Bounds on ground-state correlations in the extended Hubbard model on the diamond chain with flux π at n = 1

Spin-½ electrons move on an infinite one-dimensional lattice with sites A, B and C in each cell. Each cell's bonds, with the far end's cell offset in brackets, are A–B, A–C, B–A(1), with t = 1; C–A(1), with t = −1. Coordination numbers are 4 for A, and 2 for B and C.

  H = Σ_bonds [−t T_ij + V q_i q_j] + Σ_sites (U/2) q_i²,

with T_ij = Σ_σ (c†_iσ c_jσ + h.c.) and q_i = n_i − 1. Here V = 3 and U = 4. There is n = 1 electron per site, and e is the ground-state energy per site. What can be proved about ⟨q(A0)²⟩ and ⟨q(A0) q(B0)⟩ and about other local means, in any ground state averaged over the translations and point symmetries of H? Sites are named by position, so B1 is site B of cell 1.

Bounds and proved ranges are rounded outwards (lower ends down, upper ends up), and a tiny safety margin can shift even round values. Percentages and ratios come from the printed numbers.

Averaging also over spin rotations and the particle–hole symmetry changes none of the means bounded here. The state's expectation values (moments) have the given density, and obey four more kinds of constraint. Minimizing and maximizing a mean over all symmetric moments that do so is a semidefinite program, whose dual certifies the range. Symmetries may change signs of c, so within a type a hopping on a bond of opposite t counts with a minus sign.

Positivity: ⟨O†O⟩ ≥ 0 for every O on one bond, and for all linear combinations of the following. Operators are taken from windows: those of radius 0 to 5, counted in bonds, around the site B0 hold 1, 3, 8, 10, 14 and 16 sites. The largest supplies c_i; b_i. That of radius 2 supplies S_i; {n_i, n_i²}; c_i c_i; c†_i c_j; c_i c_j; q_i c_j; S_i c_j; c†_i c_j c_j; S_i S_j; S_i c_l; q_i c_l. Here a pair i, j is a bond; l is two bonds from i; b_iσ = (2n_i,−σ − 1)c_iσ; S is the spin. Adjoints and all spin components are included. Positivity is also imposed for all O on the sites A0 B0 C0 A1. These involve 669 moments and give e ≥ −2.24846.

Energy: a ground state lies below every trial state. Uncorrelated sites, filled at random so as to minimize just the on-site terms, have energy 0. A Hartree–Fock state in a quadrupled cell (local spins up to 0.36, a net spin of 0.17 per site, densities that differ by up to 0.57 on equivalent sites) gives e ≤ −1.12584. Matrix-product states of bond dimension 16, 40 and 100 give e ≤ −1.25190, −1.25771 and −1.25782, the last with Sᶻ = 1/2 per cell. Large domains of trial states with densities 2/3 and 4/3 give e ≤ −2.23967. So the moments' energy is held below −2.23967.

Stationarity: ⟨[H, O]⟩ = 0 for every number-conserving O. A search among O of low degree gave eleven independent equations with no new moments, raising the bound to −2.24345.

Stability: the state is a ground state of H − μN for some chemical potential μ, so ⟨O†[H − μN, O]⟩ ≥ 0. This is imposed for linear combinations of one-site operators from the window of radius 2. Particle–hole symmetry allows μ = 0, so they may add or remove particles. For Hermitian O it is the sum rule ⟨[O, [H, O]]⟩ ≥ 0:
  O = q(A0) gives 4⟨T(A0,B0)⟩ ≥ 0.

The table has the proved ranges as constraints are added, and then as some are weakened again.
constraints | ⟨q(A0)²⟩ | ⟨q(A0) q(B0)⟩ | seconds
single bonds and energy | 0.1549 to 0.9980 | −0.9980 to −0.1549 | <0.1
positivity and energy | 0.9040 to 0.9555 | −0.9438 to −0.8809 | 5
+ stationarity | 0.9324 to 0.9397 | −0.9243 to −0.9152 | 5
+ stability | 0.9324 to 0.9397 | −0.9243 to −0.9152 | 5
all four, with the mean-field ceiling −1.12584 | 0.3974 to 0.9940 | −0.9246 to −0.1582 | 5
no energy ceiling | 0.0000 to 1.0000 | −0.9246 to 0.0001 | 4
no energy ceiling and no stability | 0.0000 to 1.0000 | −0.9246 to 1.0000 | 4
For ⟨q(A0)²⟩, stationarity narrows the range by 86%. With no ceiling it is 137 times as wide. For ⟨q(A0) q(B0)⟩, stationarity narrows the range by 86%. With no ceiling it is 102 times as wide, and there stability cuts 52% of the range.

With all constraints, and P_ij = c†_i↑ c†_i↓ c_j↓ c_j↑ + h.c., the proved ranges are these, beside uncertified values.
mean | bonds apart | proved range | best trial state | mean field
⟨q(A0)²⟩ | 0 | 0.9324 to 0.9397 | 0.9369 | 0.7458
⟨q(B0)²⟩ | 0 | 0.958 to 0.970 | 0.968 | 0.418
⟨T(A0,B0)⟩ | 1 | 0.345 to 0.365 | 0.355 | 0.670
⟨S(A0)·S(B0)⟩ | 1 | −0.0135 to −0.0107 | −0.0119 | −0.0570
⟨S(B0)·S(C0)⟩ | 2 | −0.0060 to 0.0024 | 0.0001 | 0.0803
⟨S(A0)·S(A1)⟩ | 2 | −0.0048 to 0.0032 | 0.0001 | 0.0017
⟨S(B0)·S(B1)⟩ | 2 | −0.008 to 0.006 | −0.0001 | 0.069
⟨q(A0) q(B0)⟩ | 1 | −0.9243 to −0.9152 | −0.9203 | −0.3217
⟨q(B0) q(C0)⟩ | 2 | 0.926 to 0.940 | 0.936 | 0.150
⟨q(A0) q(A1)⟩ | 2 | 0.865 to 0.886 | 0.875 | 0.488
⟨q(B0) q(B1)⟩ | 2 | 0.926 to 0.944 | 0.936 | 0.090
⟨P(A0,B0)⟩ | 1 | −0.006 to 0.040 | 0.015 | 0.057

The sign of the spin correlation is antiferromagnetic for ⟨S(A0)·S(B0)⟩, and left open for ⟨S(B0)·S(C0)⟩, ⟨S(A0)·S(A1)⟩ and ⟨S(B0)·S(B1)⟩. The ranges prove, for instance, ⟨q(B0)²⟩ > ⟨q(A0)²⟩, ⟨q(B0) q(C0)⟩ > ⟨q(A0) q(A1)⟩ and ⟨q(B0) q(B1)⟩ > ⟨q(A0) q(A1)⟩. They exclude the mean-field value of 11 of these means. The energy itself is known to 0.17% of the 2.23967 gained over the uncorrelated sites: −2.24345 ≤ e ≤ −2.23967.